Moment hierarchy for the spin-1/2 XYZ model on a four-coordinated tetragonal net, J = (1, 0.5), η = 0.8, Δ = 0.4

Spins 1/2 with Pauli matrices X, Y, Z sit on an infinite four-coordinated tetragonal net. Its 3D cell has eight sites (A1 to A8), and A5(0,−2,−1) is A5 shifted by (0,−2,−1) cells. Each cell's 16 bonds form two symmetry classes:
class 1, J₁ = 1: A1–A2, A1–A5(0,−2,−1), A2–A8(1,−1,1), A3–A4, A3–A6(−1,−1,−1), A4–A7(0,0,1), A5–A8, A6–A7 (making chains)
class 2, J₂ = 0.5: A1–A3, A1–A3(0,−1,0), A2–A6, A2–A6(1,0,0), A4–A5, A4–A5(−1,0,0), A7–A8(−1,0,0), A7–A8(−1,−1,0) (making chains)
H = Σ J (XᵢXⱼ + η YᵢYⱼ + Δ ZᵢZⱼ) counts each bond once, with η = 0.8 and Δ = 0.4. Bound the ground-state energy per site, e.

Bounds and proved ranges are rounded outwards (lower ends down, upper ends up). Gaps and percentages come from the printed numbers.

Let x₁, x₂ be the means of ⟨XX⟩ over each class, y₁, y₂ those of ⟨YY⟩ over each class and z₁, z₂ those of ⟨ZZ⟩ over each class. Then e = x₁ + 0.5 x₂ + 0.8 y₁ + 0.4 y₂ + 0.4 z₁ + 0.2 z₂. One bond splits into blocks with ZZ = −1 and 1, with levels −2.2, 1.4, 0.2, 0.6 in class 1; −1.1, 0.7, 0.1, 0.3 in class 2. Term by term, e ≥ −2.2 − 1.1 = −3.3000.

Any state bounds e from above. These repeat a unit along the given cell vectors, perhaps with commuting or disjoint gates on top, so that interval arithmetic can evaluate them on the infinite lattice.
optimized unit | repeated by | e ≤
eight unentangled spins | (1,0,0) (0,1,0) (0,0,1) | −1.5 + 10⁻⁶
eight spins with 16 commuting gates exp(−iθSᶻSᶻ), one a bond, in local axes | (1,0,0) (0,1,0) (0,0,1) | −1.6984
two 12-site clusters | (1,0,0) (0,2,−1) (0,1,1) | −1.6613
two 12-site clusters joined by three 4-site and one 3-site gate | (1,1,3) (1,0,0) (0,1,0) | −1.6786

The matrix ⟨P†Q⟩ over any list of operators is positive semidefinite in every state. A ground state averaged over symmetries keeps its energy, so entries can be equated under translations and 16 point operations, and many vanish or coincide by spin symmetries and time reversal. Optimizing over the remaining entries, or moments, is a semidefinite program, whose dual certificate is verified in interval arithmetic. The list is centred on A1, with 1 included, and reach is the sum of an operator's sites' distances from the centre, in bonds. For example, with A1, A2, A3, A5(0,−2,−1) as sites 0 to 3, the matrix's real part includes
P \ Q | X₀ | X₁ | X₂ | iZ₀Y₂ | iZ₀Y₃
X₀ | 1 | x₁ | x₂ | y₂ | y₁
X₁ | x₁ | 1 | ⟨X₁X₂⟩ | 0 | 0
X₂ | x₂ | ⟨X₁X₂⟩ | 1 | −z₂ | 0
iZ₀Y₂ | y₂ | 0 | −z₂ | 1 | ⟨Y₂Y₃⟩
iZ₀Y₃ | y₁ | 0 | 0 | ⟨Y₂Y₃⟩ | 1

rung | operators added (how many) | moments | e ≥ | relative gap to −1.6984 | seconds
1 | X, Y, Z to reach 1 (15); H's own bond strings to reach 1 (12) | 18 | −1.9265 | 13% | <0.1
2 | X, Y, Z to reach 2 (51) | 138 | −1.9265 | 13% | <0.1
3 | other Pauli strings on bonds to reach 1 (24) | 138 | −1.8186 | 7.1% | <0.1
4 | products of spins two steps apart to reach 2 (162) | 789 | −1.7810 | 4.9% | 0.6
5 | three-spin products to reach 2 (162) | 789 | −1.7657 | 4.0% | 0.4
6 | H's own bond strings to reach 3 (48); other Pauli strings on bonds to reach 3 (96); three-spin products to reach 3 (486) | 2895 | −1.7378 | 2.3% | 9
Three-spin products live on connected triples.

Starting from rung 5's −1.7657, each group of operators is either dropped or extended by one shell, and the extensions' gains were used to choose rung 6:
operators | e ≥ if dropped | next reach (how many) | moments | e ≥ if extended
X, Y, Z | −1.7657 | not run | – | –
H's own bond strings | −1.7657 | 3 (48) | 1689 | −1.7621
other Pauli strings on bonds | −1.7657 | 3 (96) | 1995 | −1.7466
products of spins two steps apart | −1.8095 | not run | – | –
three-spin products | −1.7810 | 3 (486) | 2895 | −1.7379
Dropping products of spins two steps apart costs most, 0.0438 or 65% of that rung's gap. Of the extensions that were run, that of three-spin products gains most, 0.0278 or 41% of that rung's gap. Adding other Pauli strings on bonds gained 0.1079 at first, but none of that is lost by dropping them now.

Rung 6 raises the −3.3000 found by hand to −1.7378, with a separate certificate that isn't printed. So −1.7378 ≤ e ≤ −1.6984, which is 0.1984 to 0.2378 below the unentangled state's −1.5. Diagonalizing 16 sites with periods (1,1,0) (1,0,1) (0,1,1) gives an uncertified −1.7389, which the lower bound rules out for the infinite lattice. Minimizing and maximizing a mean under rung 5 and e ≤ −1.6984 bounds it too.
symmetry-averaged mean | rung 6, uncertified | best trial state | proved range
x₁ | −0.835 | −0.907 | −0.956 to −0.530
x₂ | −0.740 | −0.851 | −0.929 to −0.288
y₁ | −0.382 | −0.256 | not run
y₂ | −0.201 | −0.098 | not run
z₁ | −0.310 | −0.256 | not run
z₂ | −0.116 | −0.098 | −0.359 to 0.052
XX on A1–A6 (2 steps) | 0.718 | not run | 0.197 to 0.924
XX on A1–A1(0,1,0) (2 steps) | 0.719 | not run | −0.052 to 0.928
XX on A1–A5(0,−1,0) (3 steps) | −0.730 | not run | ≤ 0.338
XX on A1–A2(−1,0,0) (3 steps) | −0.724 | not run | not run
XX on A1–A8(0,−1,0) (4 steps) | 0.751 | not run | not run

At other values of Δ, rung 5 and a state with commuting gates, its repeating unit and angles chosen afresh for each row, give these bounds, beside some of the rung's uncertified means:
Δ | e ≥ | e ≤ | relative gap | z₁ | z₂ | XX on A1–A6
−0.2 | −1.5688 | −1.5527 | 1.0% | −0.18 | −0.07 | 0.90
0 | −1.6199 | −1.5922 | 1.7% | −0.24 | −0.09 | 0.83
0.2 | −1.6854 | −1.6411 | 2.7% | −0.30 | −0.12 | 0.75
0.6 | −1.8612 | −1.7628 | 5.6% | −0.43 | −0.18 | 0.58
0.8 | −1.9744 | −1.8334 | 7.7% | −0.50 | −0.25 | 0.48
1.2 | −2.3010 | −2.1569 | 6.7% | −0.74 | −0.56 | 0.18